Barta bounds for the 3dσ level of NC¹²⁺ at R = 0.8

An electron in ℝ³ has H = −½Δ − 7/r_A − 6/r_B in atomic units, with A and B fixed 0.8 apart. With ξ = (r_A+r_B)/0.8 and η = (r_B−r_A)/0.8, 3dσ is f(ξ)g(η), where f has no node and g has 2 nodes. We enclose its energy E without any integral.

Bounds are rounded outwards (lower ones down, upper ones up). Gaps come from the printed bounds.

For E = −(25/8)p², 2r_Ar_B(H−E) acts on fg as the sum of
X = −(ξ²−1)∂² − 2ξ∂ + p²(ξ²−1) − 10.4ξ and Y = −(1−η²)∂² + 2η∂ + p²(1−η²) − 0.8η.
X's lowest eigenvalue α and Y's third β grow with p and cancel at 3dσ, so α + β ≥ 0 at some p proves E ≥ −(25/8)p². Barta's inequality, applied between the nodes, keeps them within the ranges of Xf/f and Yg/g for trial functions with the right numbers of nodes. These ratios have poles unless Xf and Yg vanish at the nodes.

From below, take p = 2.044, t = (ξ−1)/(ξ+1) in [0,1), and f = (ξ+1)^(1.5441) e^(−2.044ξ)h(t). Then Xf/f has the term (4.088×2.5441 − 10.4)ξ ≥ 0.0002808, and the rest is −7.8564 − 2.3842t − [t(1−t)²h″ + (1 − 7.0878t − 2.0882t²)h′]/h. Put h = exp(∫v dt) with v = 0.3178. That makes the rest
−8.1742 − 0.2327t + 0.8656t² − 0.1010t³,
whose turning and end values are −8.1742 at t = 0, −8.1901 at 0.14 and −7.6423 at 1. Adding the ξ term's 0.0002808, α ≥ −8.190.
Put g = (η+0.6214)(η−0.6865)exp(∫v dη) with v = ℓ + (η+0.6214)(η−0.6865)(−0.0217 − 0.0404η), where ℓ ≈ 0.1236 + 0.5975η has the least degree that makes Yg vanish at −0.6214 and 0.6865. Then Yg/g = 4.1779 − 0.8η − 4.1779η² − (1−η²)(0.6339 + 0.1256η + 0.2534η² − 0.0342η³ − 0.0494η⁴ + 0.0015η⁵ + 0.0016η⁶) + 2η(0.1329 + 0.6162η − 0.0191η² − 0.0404η³) − (−4.6478 − 0.6538η − 2.5546η² + 0.0815η³ + 0.1616η⁴), the last bracket coming from differentiating the factor (η+0.6214)(η−0.6865). That is
8.1919 − 0.0060η − 0.0105η² + 0.0402η³ + 0.0605η⁴ − 0.0358η⁵ − 0.0511η⁶ + 0.0015η⁷ + 0.0016η⁸,
whose turning and end values are 8.1925 at η = −1, 8.1931 at −0.92, 8.1912 at −0.57, 8.1924 at −0.18, 8.1905 at 0.26, 8.2013 at 0.83 and 8.1923 at 1. So β ≥ 8.190, α + β ≥ 0, and E ≥ −(25/8)(2.044)² ≥ −13.057. Here and below, coefficients are shown rounded, but each step and value uses the exact ones.

From above, take p = 2.028, and f = (ξ+1)^(1.564) e^(−2.028ξ)h(t). Then Xf/f has the term (4.056×2.564 − 10.4)ξ ≤ −0.000416, and the rest is −7.9076 − 2.4461t − [t(1−t)²h″ + (1 − 6.984t − 2.128t²)h′]/h. Put h = exp(∫v dt) with v = 0.268. That makes the rest
−8.1756 − 0.6462t + 0.7140t² − 0.0718t³,
whose turning and end values are −8.1756 at t = 0, −8.3293 at 0.49 and −8.1797 at 1. Adding the ξ term's −0.000416, α ≤ −8.176.
Put g = (η+0.62)(η−0.685)exp(∫v dη) with v = ℓ + (η+0.62)(η−0.685)(−0.021 − 0.037η), where ℓ ≈ 0.1227 + 0.5863η has the least degree that makes Yg vanish at −0.62 and 0.685. Then Yg/g = 4.1128 − 0.8η − 4.1128η² − (1−η²)(0.6207 + 0.1216η + 0.2482η² − 0.0322η³ − 0.0443η⁴ + 0.0014η⁵ + 0.0014η⁶) + 2η(0.1316 + 0.6034η − 0.0186η² − 0.037η³) − (−4.6689 − 0.6460η − 2.4960η² + 0.0792η³ + 0.148η⁴)
= 8.1610 − 0.0124η − 0.0375η² + 0.0374η³ + 0.0705η⁴ − 0.0336η⁵ − 0.0457η⁶ + 0.0014η⁷ + 0.0014η⁸,
whose turning and end values are 8.1569 at η = −1, 8.1556 at −0.75, 8.1619 at −0.15, 8.1526 at 0.57, 8.1529 at 0.74 and 8.1425 at 1. So β ≤ 8.162, α + β ≤ −0.014, and E ≤ −(25/8)(2.028)² ≤ −12.85.

At p = 2.044, α's floor −8.190 becomes −10.25 without the coefficient 0.3178. At p = 2.044, β's floor 8.190 becomes 7.65 with the node −0.6214 at −0.6714, 7.11 with the node −0.6214 at −0.5714, 6.69 with the node 0.6865 at 0.6365, 7.42 with the node 0.6865 at 0.7365, 8.145 without the coefficient −0.0217 and 8.12 without the coefficient −0.0404. Without (ξ+1)^(1.5441), Xf/f would fall like −6.312ξ and give no bound.

Tuning p, the nodes and the polynomials in the two exponents, of the listed degrees in t and η, gives these bounds on E. It starts from a fit to the finite-difference results below. The slack is how far the floors lie under α and β at the true p.
degrees | lower | upper | gap/(−E) | slack under α, β | time
0, 2 | −16.4 | −12.2 | 32% | 2, 0.06 | 50 ms
0, 3 | −16.4 | −12.2 | 32% | 2, 0.06 | 60 ms
1, 4 | −13.06 | −12.89 | 1.3% | 0.009, 0.002 | 70 ms
1, 5 | −13.06 | −12.89 | 1.3% | 0.009, 0.002 | 70 ms
2, 6 | −13.0343 | −13.0294 | 0.038% | 0.002, 7×10⁻⁵ | 70 ms
3, 8 | −13.03069 | −13.03045 | 0.0018% | 2×10⁻⁵, 4×10⁻⁶ | 0.1 s
4, 10 | −13.0306438 | −13.0306350 | 6.8×10⁻⁵% | 3×10⁻⁶, <10⁻⁶ | 0.1 s

Finite differences, uncertified, give E ≈ −13.0306 and α = −β ≈ −8.189, with g vanishing at η ≈ −0.621 and 0.686.